A band-filling lower bound for the Hubbard model on the zigzag ladder at n = 1

Spin-½ electrons move on an infinite one-dimensional lattice. The bonds are of two types:
  α (first neighbours): j–(j+1), with t = 1
  β (second neighbours): j–(j+2), with t = −0.5
Each site has four bonds.

  H = −Σ_bonds t T_ij + Σ_sites U d_i,

with T_ij = Σ_σ (c†_iσ c_jσ + h.c.), n_i = n_i↑ + n_i↓ and d_i = n_i↑ n_i↓. Here U = 5. There is n = 1 electron per site, and e is the ground-state energy per site. How well does Pauli's principle for the Hubbard operators bound e?

Bounds are rounded outwards (lower ones down, upper ones up). Gaps and percentages come from the printed numbers.

All sites are equivalent, so a ground state averaged over lattice symmetries and spin rotations has ⟨n_iσ⟩ = 1/2. Split c_σ into ξ_σ = c_σ(1 − n_−σ) and η_σ = c_σ n_−σ. Their mean anticommutators are 1/2 and 1/2, with no cross term. On a site Σ_σ η†η = 2d and ξ†η = 0, so for any μ and λ, H − μN is a quadratic form in (ξ, η). Each level ε of the hopping matrix gives it the block [[ε − μ, ε − λ], [ε − λ, ε − μ + 2.5]]. Since 0 ≤ A†A ≤ {A, A†} for any sum A of these operators, the matching block of occupations lies between 0 and diag(1/2, 1/2). Its least energy f is the sum of the negative eigenvalues of that diagonal matrix times the form's block. They solve E² − τE + D = 0, with τ the product's trace and D its determinant. With both spins,
  e ≥ μ + 2 avg f(ε),
where avg is the mean over the levels.

The band is ε = −2 cos k + cos 2k. Let w sum the products of t over the walks of j steps from the origin to each site. By j:
    1: 1 on (−1), (1); −0.5 on (−2), (2). Σw² = 2.5.
    2: 2.5 on (0); −1 on (−3), (−1), (1), (3); 1 on (−2), (2); 0.25 on (−4), (4). Σw² = 12.375.
    3: 4.5 on (−1), (1); −3.375 on (−2), (2); −3 on (0); 1.75 on (−3), (3); −1.5 on (−4), (4); 0.75 on (−5), (5); −0.125 on (−6), (6). Σw² = 84.0625.
    4: 12.375 on (0); −9.5 on (−1), (1); 8.5 on (−2), (2); −7.5 on (−3), (3); 4.25 on (−4), (4); −2.5 on (−5), (5); 1.5 on (−6), (6); −0.5 on (−7), (7); 0.0625 on (−8), (8). Σw² = 82467/128.
The moment M_j = avg ε^j is (−1)^j w at the start, and M_2j = Σw². These and longer walks give M_1 = 0, M_2 = 2.5, M_3 = 3, M_4 = 12.375, M_5 = 27.5, M_6 = 84.0625, M_7 = 223.125 and M_8 = 82467/128.

A site's |t| add up to 3, so x = ε/3 lies in [−1, 1], and any polynomial p(x) ≤ f there gives a bound. It suffices that p ≤ 0, p ≤ τ and p² − τp + D ≥ 0, which exact root isolation confirms. The mean of x^j is M_j/3^j, shown rounded where it is long.
  μ = 1.1, λ = 0: τ = ε + 0.15, D = 0.075ε − 0.385, p = −1.117x² + 1.5x − 0.623, and 1.1 + 2(−0.623 − 1.117 × 5/18) gives e ≥ −0.7666.
  μ = 1.1, λ = −0.4: τ = ε + 0.15, D = −0.125ε − 0.425, p = 0.018x⁴ + 0.514x³ − 1.238x² + 1.076x − 0.607, and 1.1 + 2(−0.607 − 1.238 × 5/18 + 0.514 × 1/9 + 0.018 × 11/72) gives e ≥ −0.6821.
  μ = 1, λ = −0.4: τ = ε + 0.25, D = −0.075ε − 0.415, p = −0.071x⁶ − 0.316x⁵ + 0.526x⁴ + 0.554x³ − 1.419x² + 1.077x − 0.541, and 1 + 2(−0.541 − 1.419 × 5/18 + 0.554 × 1/9 + 0.526 × 11/72 − 0.316 × 55/486 − 0.071 × 0.11531) gives e ≥ −0.6744.
For the last, with each entry rounded from its exact value:
ε | τ | D | roots | f | p
−3 | −2.750 | −0.190 | −2.817, 0.067 | −2.817 | −2.820
−2.25 | −2.000 | −0.246 | −2.116, 0.116 | −2.116 | −2.152
−1.5 | −1.250 | −0.303 | −1.458, 0.208 | −1.458 | −1.462
−0.75 | −0.500 | −0.359 | −0.899, 0.399 | −0.899 | −0.905
0 | 0.250 | −0.415 | −0.531, 0.781 | −0.531 | −0.541
0.75 | 1.000 | −0.471 | −0.349, 1.349 | −0.349 | −0.350
1.5 | 1.750 | −0.528 | −0.262, 2.012 | −0.262 | −0.266
2.25 | 2.500 | −0.584 | −0.215, 2.715 | −0.215 | −0.219
3 | 3.250 | −0.640 | −0.186, 3.436 | −0.186 | −0.190

Upper bounds come from trial states. Uncorrelated sites, filled at random so as to minimize just the on-site terms, have energy 0. A Hartree–Fock state in a doubled cell (local spins up to 0.42, hardly any net spin) gives e ≤ −0.3840. Matrix-product states of bond dimension 16, 40 and 100 give e ≤ −0.4915, −0.4928 and −0.4930. A gap is the distance from a lower bound to −0.4930, relative to the energy 0.4930 gained over the uncorrelated sites.

Higher degrees use longer walks:
highest degree allowed | μ | λ | lower bound | gap | seconds
2 | 1.1 | 0 | −0.7666 | 55% | 0.3
4 | 1.1 | −0.4 | −0.6821 | 38% | 0.3
6 | 1 | −0.4 | −0.6744 | 37% | 0.3
8 | 1.35 | −0.36 | −0.6681 | 36% | 0.5
12 | 1.19 | −0.36 | −0.6678 | 35% | 0.6
16 | 1.19 | −0.36 | −0.6678 | 35% | 1
24 | 1.17 | −0.36 | −0.6678 | 35% | 2

Bounding the two parts of H separately gives −1.2794 for the free band (at degree 24) and 0 for the on-site term, a gap of 160%. The table's last row closes 78% of that. With λ = μ, so that no multiple of ξ†η = 0 is added to H − μ Σ c†c, degree 24 gives −0.9876 in place of −0.6678.

Anderson's bound instead spreads one cell of H − μN over equivalent terms of an operator h on the sites 0 1 2 3 4 5, numbered from 1, and takes its lowest level over all particle numbers. The best weights, at μ = 1.74, round to
  h = −0.17(T_12 + T_56)/2 − 0.5(T_23 + T_45)/2 − 0.33 T_34 + 0.18(T_13 + T_46)/2 + 0.32(T_24 + T_35)/2 + 0.06(d_1 + d_6)/2 + 1.69(d_2 + d_5)/2 + 3.25(d_3 + d_4)/2 − 0.04(n_1 + n_6)/2 − 0.58(n_2 + n_5)/2 − 1.12(n_3 + n_4)/2.
With 0, 1, 2, … electrons the lowest levels are about 0.00, −0.91, −1.58, −1.96, −2.19, −2.227, −2.263, −2.262, −2.258, −1.83, −1.29, −0.05, 1.52. The proved minimum gives e ≥ −2.2629 + 1.74 = −0.5229.
Below, U varies, and new upper bounds are from mean-field states.
U | separate parts | degree 24 | cluster | upper bound
1.25 | −1.2794 | −1.0452 | −1.0509 | −0.9607
2.5 | −1.2794 | −0.8863 | −0.8223 | −0.6802
5 | −1.2794 | −0.6678 | −0.5229 | −0.4930
10 | −1.2794 | −0.4289 | −0.2834 | −0.1980
20 | −1.2794 | −0.2388 | −0.1453 | −0.0997
The cluster beats the degree-24 bound at U = 2.5, 5, 10 and 20.

Result: −0.5229 ≤ e ≤ −0.4930, a gap of 6.1%. The lower bound comes from the cluster, as worked above. The best mean-field energy found, −0.3840, is too high by 0.1090 to 0.1389.